A ±J spin glass on the maple-leaf lattice, repeating every 24 sites

The infinite maple-leaf lattice consists of the integer points (x, y) with x + 3y not divisible by 7, with metric R² = x² + xy + y². Spins σ = ±1 have H = −Σ J σσ′, with bonds on the pairs at R² = 1. The couplings have periods (6,−2) and (2,4). A cell's sites are a (4,−1), b (5,−1), c (1,0), d (2,0), e (3,0), f (4,0), g (5,0), h (0,1), i (1,1), j (2,1), k (3,1), l (5,1), m (6,1), n (0,2), o (2,2), p (3,2), q (4,2), r (5,2), s (6,2), t (1,3), u (2,3), v (3,3), w (4,3), x (1,4). Two letters name a bond, which may cross into the next cell. Unless listed, J = 1.

Sample 1: J = −1 on af, bx, cw, fk, gl, hn, ko, lm, ot, qr, qv, qw, tu, ux.
Sample 2: J = −1 on ae, as, dw, ef, fg, fk, gl, hi, ko, ms, op, ot, pq, pu, tu, uv.
Sample 3: J = −1 on ab, bx, ch, de, ef, fk, gh, gn, jk, jo, ko, lq, ms, qv, qw, rs, st, sx, tu, uv, ux, vw.
Sample 4: J = −1 on ae, as, ax, bf, cd, ch, ci, cv, cw, de, ej, fg, gl, jo, kp, mt, ot, pv, rs, rw, ux.

Bound each sample's ground-state energy per cell, E₀, over all configurations of the infinite lattice.

Per cell, E = −S + 2W, where S is the sum of the strengths |J|, and W is that sum over the broken (positive) terms. A loop with a negative product of J is frustrated: it must break a bond. If such loops are weighted so that those through each term add to at most its strength, their total weight is at most W. Those tried here repeat no letter, and loops must close in the infinite lattice.

Sample 1 has S = 60. Its shortest candidates have 3 terms (abf, abx, aef, cdw, cvw, efk, ghn, gln, hin, jko, kop, lmn, lmr, lqr, pqv), and the best weights give W ≥ 8. Breaking ab, cw, ef, hn, ko, ln, lr, pq in every cell would pay for these, but gives ijotmn no break. Allowing up to 4, 5, 6, 7 terms (28, 50, 77, 137 candidates) gives 8, 8, 17/2, 9.
The certificate puts weight 1 on abx, aef, cdw; 1/2 on ghn, gln, hin, jko, kop, lmr, lmn, lqr, pqv, pqwvu, ijotmn, fglqvpk. So E₀ ≥ −60 + 2·9 = −42.
Setting σ = −1 only on b, f, g, l, q, t, x, and reversing all spins with each step of (6,−2), breaks ab, cw, ef, gl, hn, ko, lr, mn, pq, so W = 9 and E₀ = −42. The shortest loops proved 89% of W.

Sample 2 has S = 60. Its shortest candidates have 3 terms (asx, bfg, cdw, chi, gln, hin, jko, mrs, mst, pqv, tux), and the best weights give W ≥ 9. Breaking as, bf, cd, gl, hi, jk, ms, pq, tu in every cell would pay for these, but gives abgf no break. Allowing up to 4, 5, 6, 7, 8, 9 terms (29, 55, 98, 169, 316, 725 candidates) gives 9, 9, 9, 9, 19/2, 10.
The certificate puts weight 1 on asx, cdw, chi, jko, mrs, tux, abgf, glmn, pqwvu, bfkpvqlnh. So E₀ ≥ −60 + 2·10 = −40.
Setting σ = −1 only on a, b, f, o, u, x breaks bg, bh, dw, gl, hi, jo, ms, pq, sx, tx, so W = 10 and E₀ = −40. The shortest loops proved 90% of W. A ground state can break terms with spare strength only at zero density, and here these are ae, bx, cv, de, di, dj, ef, ej, ek, gh, ij, in, lr, mt, op, ot, ou, qr, rw, st.

Sample 3 has S = 60. Its shortest candidates have 3 terms (abf, aef, asx, bgh, chi, cvw, dej, ejk, gln, jko, kop, lqr, otu, pqv, puv, qrw, qvw), and the best weights give W ≥ 11. Breaking af, as, bg, ch, ej, gl, ko, ot, pv, qr, vw in every cell would pay for these, but gives bfgh no break. Allowing up to 4, 5, 6, 7 terms (36, 62, 99, 157 candidates) gives 11, 11, 11, 12.
The certificate puts weight 1 on otu; 1/2 on abf, aef, bgh, chi, cvw, dej, ejk, gln, jko, kop, lqr, puv, pqv, qvw, qrw, abxs, astx, cdinh, ghnml, aedwrsx, bhicvux, fgnlqpk. So E₀ ≥ −60 + 2·12 = −36.
Setting σ = −1 only on b, f, g, o, p, q, s, u breaks af, as, bh, ch, de, gl, jk, kp, ot, pv, qr, vw, so W = 12 and E₀ = −36. The shortest loops proved 92% of W.

Sample 4 has S = 60. Its shortest candidates have 3 terms (abf, abx, aef, ejk, gln, jko, kop, mrs, mst, otu, pqv, puv, qrw, tux), and the best weights give W ≥ 9. Breaking ab, af, ej, gl, ko, ms, pv, qr, tu in every cell would pay for these, but gives dekj no break. Allowing up to 4, 5, 6 terms (30, 48, 86 candidates) gives 9, 9, 10.
The certificate puts weight 1 on abx, aef, ejk, gln, kop, mrs, puv, qrw, tux, ijotmn. So E₀ ≥ −60 + 2·10 = −40.
Setting σ = +1 only on c, e, f, k, s, t, x breaks af, bx, gl, jk, jo, ko, ms, pv, rw, tu, so W = 10 and E₀ = −40. The shortest loops proved 90% of W.

All this took 2 s.